Two-photon Rabi model with a Kerr term: bounds on ⟨a†a⟩

A doublet (σz = ±1, σ₊ = σ₋† = |↑⟩⟨↓|) couples to an untruncated oscillator a. In units of a's quantum,
H = a†a + 0.5σz + 0.25a†²a² + 0.1(a² + a†²)(σ₊ + σ₋).
Enclose ⟨a†a⟩ in the lowest of the states that H connects to |0,↓⟩ (no quanta).

Bounds are rounded outwards (lower ones down, upper ones up), and pivots are rounded down. Widths come from the printed numbers.

a²σ₊ annihilates |0,↓⟩, and a†²σ₊ and a†²σ₋ alternately generate |0,↓⟩, |2,↑⟩, |4,↓⟩, |6,↑⟩, |8,↓⟩, …. In this chain d(n) = ⟨n|H|n⟩ and β(n) = ⟨n−1|H|n⟩², counting sites from 0.
|4j,↓⟩: d(2j) = 4j − 0.5 + 0.25(4j)(4j−1) = 4j² + 3j − 0.5, β(2j) = 0.01(4j)(4j−1).
|4j+2,↑⟩: d(2j+1) = (4j+2) + 0.5 + 0.25(4j+2)(4j+1) = 4j² + 7j + 3, β(2j+1) = 0.01(4j+2)(4j+1).
Thus d = −0.5, 3, 6.5, 14, 21.5, 33, 44.5, 60, … and β = 0, 0.02, 0.12, 0.3, 0.56, 0.9, 1.32, 1.82, ….

The lowest state is a trial state for H + εa†a, whose lowest level therefore obeys E(ε) ≤ E(0) + ε⟨a†a⟩. So E(0) is needed from above, and E(±ε) from below. The state ψ = (50, −2) has Σψ² = 2504 and Σdψ² = −1250 + 12 = −1238, and the links subtract 2(100√0.02) ≥ 28.28, so ⟨H⟩ ≤ (−1238 − 28.28)/2504 ≤ −0.5057. Its own value of a†a, (8)/2504 ≈ 0.00319, is no bound.

For ε = 0.05, d(2j) = 4j² + 3.2j − 0.5 and d(2j+1) = 4j² + 7.2j + 3.1. For any weight q > 0, a link can lower the energy by at most qψ(n)² + (β/q)ψ(n−1)², by a completed square. So H ≥ diag R, with R(n) = d(n) − q(n) − β(n+1)/q(n+1) and q(0) = 0. The weights q(2j) = 1.6(4j) and q(2j+1) = 1.6(4j+2) give
R(2j) = 4j² + 3.2j − 0.5 − 1.6(4j) − 0.00625(4j+1) = 4j² − 3.225j − 0.50625,
R(2j+1) = 4j² + 7.2j + 3.1 − 1.6(4j+2) − 0.00625(4j+3) = 4j² + 0.775j − 0.11875.
Beyond site 3, R(n) ≥ R(4) = 9.04375 ≥ x = −0.5057, so there the pivots of H − x, eliminated inwards by p(n) = d(n) − x − β(n+1)/p(n+1), are at least q(n). From q(4) = 12.8, rounding down:
p(3): 14.8057 − 0.56/12.8 → 14.7619
p(2): 7.2057 − 0.3/14.7619 → 7.1853
p(1): 3.6057 − 0.12/7.1853 → 3.5889
p(0): 0.0057 − 0.02/3.5889 → 0.0001
All are positive, so E(0.05) ≥ −0.5057.

For ε = −0.05, d(2j) = 4j² + 2.8j − 0.5 and d(2j+1) = 4j² + 6.8j + 2.9. The same q gives R(2j) = 4j² − 3.625j − 0.50625 and R(2j+1) = 4j² + 0.375j − 0.31875. Beyond site 3, R(n) ≥ R(4) = 8.24375 ≥ x = −0.5061, and from q(4) = 12.8:
p(3): 14.2061 − 0.56/12.8 → 14.1623
p(2): 6.8061 − 0.3/14.1623 → 6.7849
p(1): 3.4061 − 0.12/6.7849 → 3.3884
p(0): 0.0061 − 0.02/3.3884 → 0.0001
So E(−0.05) ≥ −0.5061.

Hence ⟨a†a⟩ ≥ (−0.5057 + 0.5057)/0.05 = 0 (which is trivial) and ⟨a†a⟩ ≤ (−0.5057 + 0.5061)/0.05 = 0.008. With more digits in the energies, and ⟨a†a⟩ ≈ 0.00330 as the scale:
last site kept | ε | lower | upper | width/⟨a†a⟩
1 | ±0.1 | 0.00280 | 0.00379 | 0.30
1 | ±0.01 | 0.0002 | 0.0064 | 1.9
1 | ±0.001 | −0.028 | 0.034 | 19
3 | ±0.1 | 0.00311 | 0.00350 | 0.12
3 | ±0.01 | 0.003278 | 0.003317 | 0.012
3 | ±0.001 | 0.0032953 | 0.0032998 | 0.0014
5 | ±0.1 | 0.00311 | 0.00350 | 0.12
5 | ±0.01 | 0.003278 | 0.003317 | 0.012
5 | ±0.001 | 0.0032955 | 0.0032996 | 0.0012

The curvature −E″(0) ≈ 0.0038 adds about 0.0038|ε| to the width at small ε, while errors in the energies are divided by |ε|. From the row with last site 5 and ε = ±0.001, 0.0032955 ≤ ⟨a†a⟩ ≤ 0.0032996.